A one-dimensional cluster A₄B with contact forces

The real line holds four bosons A of mass 3 and one particle B of mass 5. H = Σpᵢ²/2mᵢ + Σgᵢⱼδ(xᵢ − xⱼ) over ten pairs (ħ = 1), where g(AA) = −3 and g(AB) = −1. Is A₄B stable, and where is the bottom E of its spectrum?

Decimal bounds, including those on the margin of stability, are rounded outwards (lower ones down, upper ones up). Percentages come from the printed bounds.

A pair of reduced mass μ has the cusp exp(−κ|x|), with κ = −μg: κ(AA) = 3 × 3/2 = 9/2 and κ(AB) = 1 × 15/8 = 15/8. So A₂ is bound at −½ × 9/2 × 3 = −27/4 and AB is bound at −½ × 15/8 × 1 = −15/16.

Hall–Post: the internal kinetic energy is the sum of the pairs' relative ones with weights (mᵢ + mⱼ)/17, and each weight divides that pair's energy. That gives E ≥ −6 × (27/4)/(6/17) − 4 × (15/16)/(8/17) = −3927/32 ≥ −122.7188.

Barta: E is at least the least Hψ/ψ of any positive ψ. The product ψ of the ten cusps cancels every δ, and decays in each gap at the rate a = Σκ of the pairs spanning it. With vᵢ = −∂ᵢ ln ψ/mᵢ, the three orderings up to reflection have
ordering | a | v | Hψ/ψ = −Σ½mv² | probability
AAAAB | 123/8, 87/4, 153/8, 15/2 | −41/8, −17/8, 7/8, 31/8, 3/2 | −5043/128 − 867/128 − 147/128 − 2883/128 − 45/8 = −2415/32 | 1189/2024
AAABA | 123/8, 87/4, 153/8, 123/8 | −41/8, −17/8, 7/8, 3/4, 41/8 | −5043/128 − 867/128 − 147/128 − 45/32 − 5043/128 = −705/8 | 145/506
AABAA | 123/8, 87/4, 87/4, 123/8 | −41/8, −17/8, 0, 17/8, 41/8 | −5043/128 − 867/128 − 867/128 − 5043/128 = −2955/32 | 255/2024
The least value, in AABAA, proves E ≥ −2955/32 ≥ −92.3438. The probabilities go as 1/Πa, halved for AABAA with no separate mirror image, and averaging gives E ≤ −14295/176 ≤ −81.2215.

The v need not be a gradient. Squaring ∂ᵢ + mᵢvᵢ proves E ≥ −max Σ½mv² whenever the separation speeds of two neighbours, before and after their exchange, add up to at least −2g: 6 for AA and 2 for AB. The optimum rounds to this, with v reversed and negated in mirror images.
ordering | v | Σ½mv²
AAAAB | −5.34, −2.34, 0.66, 3.66, 2.02 | 81.9346
AAABA | −5.11, −2.11, 0.89, 1.01, 4.65 | 82.01845
AABAA | −4.88, −1.88, 0, 1.88, 4.88 | 82.0464
In AAAAB, for instance, AA has 2 × 3 = 6 and AB has −1.64 + 3.64 = 2 with AAABA. Hence E ≥ −82.0464.

For an upper bound, let the rate in a gap depend freely on the two groups that it separates: a = 15.3 for A–A₃B, 9.4 for B–A₄, 22 for A₂–A₂B and 20 for AB–A₃.
ordering | probability | v | Σ½mv² | contacts Σga
AAAAB | 0.5281 | −5.1, −67/30, 2/3, 53/15, 1.88 | 74.73 | −45.9 − 66 − 60 − 9.4 = −181.3
AAABA | 0.3244 | −5.1, −67/30, 2/3, 0.94, 5.1 | 88.39 | −45.9 − 66 − 20 − 15.3 = −147.2
AABAA | 0.1475 | −5.1, −67/30, 0, 67/30, 5.1 | 92.99 | −45.9 − 22 − 22 − 45.9 = −135.8
The unrounded entries give E ≤ −81.6741, and sums of 3, 8 and 24 such functions, with identical particles told apart and then symmetrized, give −81.7600, −81.8107 and −81.8280 (5.4 s).

Against E ≤ −81.8280, relative gaps are 50% for Hall–Post, 13% for Barta and 0.19% for the unrounded v, whose bound is −81.9825 (7 ms). Uncertified, the optimum's multipliers (and the trial state) give probability 0.484 (0.506) to AAAAB, 0.351 (0.338) to AAABA and 0.165 (0.156) to AABAA, while ⟨δ⟩ is 7.82 (7.81) for AA and 5.78 (5.76) for AB.

The same bound on the fragments gives thresholds of −135/2 for B + A₄, at least −35.1706 for A + A₃B, −447/16 for AB + A₃ and at least −17.1566 for A₂ + A₂B. So A₄B is stable, by at least 14.3280 and at most 14.4825, against B + A₄.